An electron in a disc with a magnetic field and a flux line: hypervirial bounds

In effective atomic units, H = ½(−i∇ + A)² acts in the 2D continuum region r < 0.25, with ψ = 0 at r = 0.25. The vector potential A_φ = 32r + (1/3)/r describes a uniform field B = 64 and a line of 1/3 flux quanta at the centre. States go as e^(imφ). The wave function is regular at r = 0. Use moments of the density to locate E, the lowest level with m = 0, and its force on the wall at r = R = 0.25, meaning −∂E/∂R at fixed potential. Levels are counted within that sector.

Bounds, including intermediate ones, are rounded outwards (lower ones down, upper ones up), and the e at which the search starts is rounded down. Gaps come from the printed numbers.

Here ½(m/r + A_φ)² = (1/18)/r² + 32/3 + 512r², so the kinetic energy has angular momentum 1/3. With r = 0.25x and e = 0.125E, u = √r × (radial function) obeys −u″ + Qu = eu, where Q = −(5/36)/x² + 4/3 + 4x². Let ∫u² dx = 1 and w = u′(1)². For g(0) = 0, the commutator with g∂ + ∂g gives ⟨Dg⟩ = g(1)w, where Dg = ½g‴ + 2(e − Q)g′ − Q′g. So
  g = x: w = 2e − 8/3 − 16⟨x²⟩
  g = x²: w = 4e⟨x⟩ + (5/18)⟨1/x⟩ − (16/3)⟨x⟩ − 24⟨x³⟩
  g = x³: w = 6e⟨x²⟩ + 32/9 − 8⟨x²⟩ − 32⟨x⁴⟩
  g = x⁴: w = 8e⟨x³⟩ + (77/6)⟨x⟩ − (32/3)⟨x³⟩ − 40⟨x⁵⟩
  g = x⁵: w = 10e⟨x⁴⟩ + (280/9)⟨x²⟩ − (40/3)⟨x⁴⟩ − 48⟨x⁶⟩
  g = x⁶: w = 12e⟨x⁵⟩ + (1105/18)⟨x³⟩ − 16⟨x⁵⟩ − 56⟨x⁷⟩
  g = x⁷: w = 14e⟨x⁶⟩ + (320/3)⟨x⁴⟩ − (56/3)⟨x⁶⟩ − 64⟨x⁸⟩
  g = x⁸: w = 16e⟨x⁷⟩ + (3059/18)⟨x⁵⟩ − (64/3)⟨x⁷⟩ − 72⟨x⁹⟩
If Dg > 0 inside and g(1) ≤ 0, the two sides have opposite signs, so no level has that e. Dg is linear in e, so checking two energies excludes all between. The windows below are placed knowing the levels, from local-energy bounds.

Since 32/3 + 512r² ≥ 32/3, and the lowest level without it is at least 67.4, E ≥ 78.06. The search therefore starts at e = 9.

g = 23x − 73x³ − 121x⁴ + 434x⁵ − 361x⁶ + 98x⁷ has g(1) = 0 and
  x·Dg = e(46x − 438x³ − 968x⁴ + 4340x⁵ − 4332x⁶ + 1372x⁷) − (2888/9)x − (9317/6)x² + (123464/9)x³ − (375673/18)x⁴ + (21008/3)x⁵ + 10616x⁶ − (67984/3)x⁷ + 20216x⁸ − 6272x⁹.
At e = 9 that is (838/9)x − (9317/6)x² + (87986/9)x³ − (532489/18)x⁴ + (138188/3)x⁵ − 28372x⁶ − (30940/3)x⁷ + 20216x⁸ − 6272x⁹, which stays above 0.56x on 0 < x < 1, coming closest near x = 0.17.
At e = 10 that is (1252/9)x − (9317/6)x² + (84044/9)x³ − (549913/18)x⁴ + (151208/3)x⁵ − 32704x⁶ − (26824/3)x⁷ + 20216x⁸ − 6272x⁹, which stays above 0.29x on 0 < x < 1, coming closest near x = 0.51.
This excludes 9 ≤ e ≤ 10.

g = −4x + 2x² + 47x³ + 7x⁴ − 366x⁵ + 636x⁶ − 423x⁷ + 101x⁸ has g(1) = 0 and
  x·Dg = e(−8x + 8x² + 282x³ + 56x⁴ − 3660x⁵ + 7632x⁶ − 5922x⁷ + 1616x⁸) + 5/9 + (1600/9)x + (475/6)x² − (35096/3)x³ + (116762/3)x⁴ − 41744x⁵ + (120751/18)x⁶ + 25464x⁷ − (113312/3)x⁸ + 27072x⁹ − 7272x¹⁰.
At e = 18 that is 5/9 + (304/9)x + (1339/6)x² − (19868/3)x³ + (119786/3)x⁴ − 107624x⁵ + (2593519/18)x⁶ − 81132x⁷ − (26048/3)x⁸ + 27072x⁹ − 7272x¹⁰, which stays above 0.52 on 0 < x < 1, coming closest near x = 0.24.
At e = 23 that is 5/9 − (56/9)x + (1579/6)x² − (15638/3)x³ + (120626/3)x⁴ − 125924x⁵ + (3280399/18)x⁶ − 110742x⁷ − (1808/3)x⁸ + 27072x⁹ − 7272x¹⁰, which stays above 0.25 on 0 < x < 1, coming closest near x = 0.71.
This excludes 18 ≤ e ≤ 23.

Local-energy bounds show that the lowest level is the only one between e = 10 and 18, with the next Δ ≈ 28.2 higher. For each degree of g, linear programs extend chains of excluded windows inwards from those two values until the steps become small, each aimed part of the way to the known level and checked exactly. On what is left, any g with g(1) = 1 puts w between the extremes of Dg.
degree | new windows | e ≥ | e ≤ | gap/Δ | w ≥ | w ≤ | seconds
4 | 0 | 10.0 | 18.0 | 0.28 | 13 | 29 | 0.06
6 | 8 | 10.0 | 12.2 | 0.078 | 13.3 | 17.4 | 0.2
8 | 13 | 10.64 | 10.85 | 0.0074 | 14.58 | 14.96 | 0.4
10 | 12 | 10.784 | 10.800 | 5.7e-4 | 14.842 | 14.869 | 0.4
12 | 16 | 10.79165 | 10.79211 | 1.6e-5 | 14.85526 | 14.85609 | 0.6
The best of these give 86.3332 ≤ E ≤ 86.3369, and the force w/(2R³) = w/0.03125 lies between 475.368 and 475.395.

The eigenfunction has e ≈ 10.79, ⟨x⟩ ≈ 0.4687 and ⟨x²⟩ ≈ 0.2538 (uncertified), so the first relation reads w ≈ 21.58 − 2.67 − 4.06 ≈ 14.9.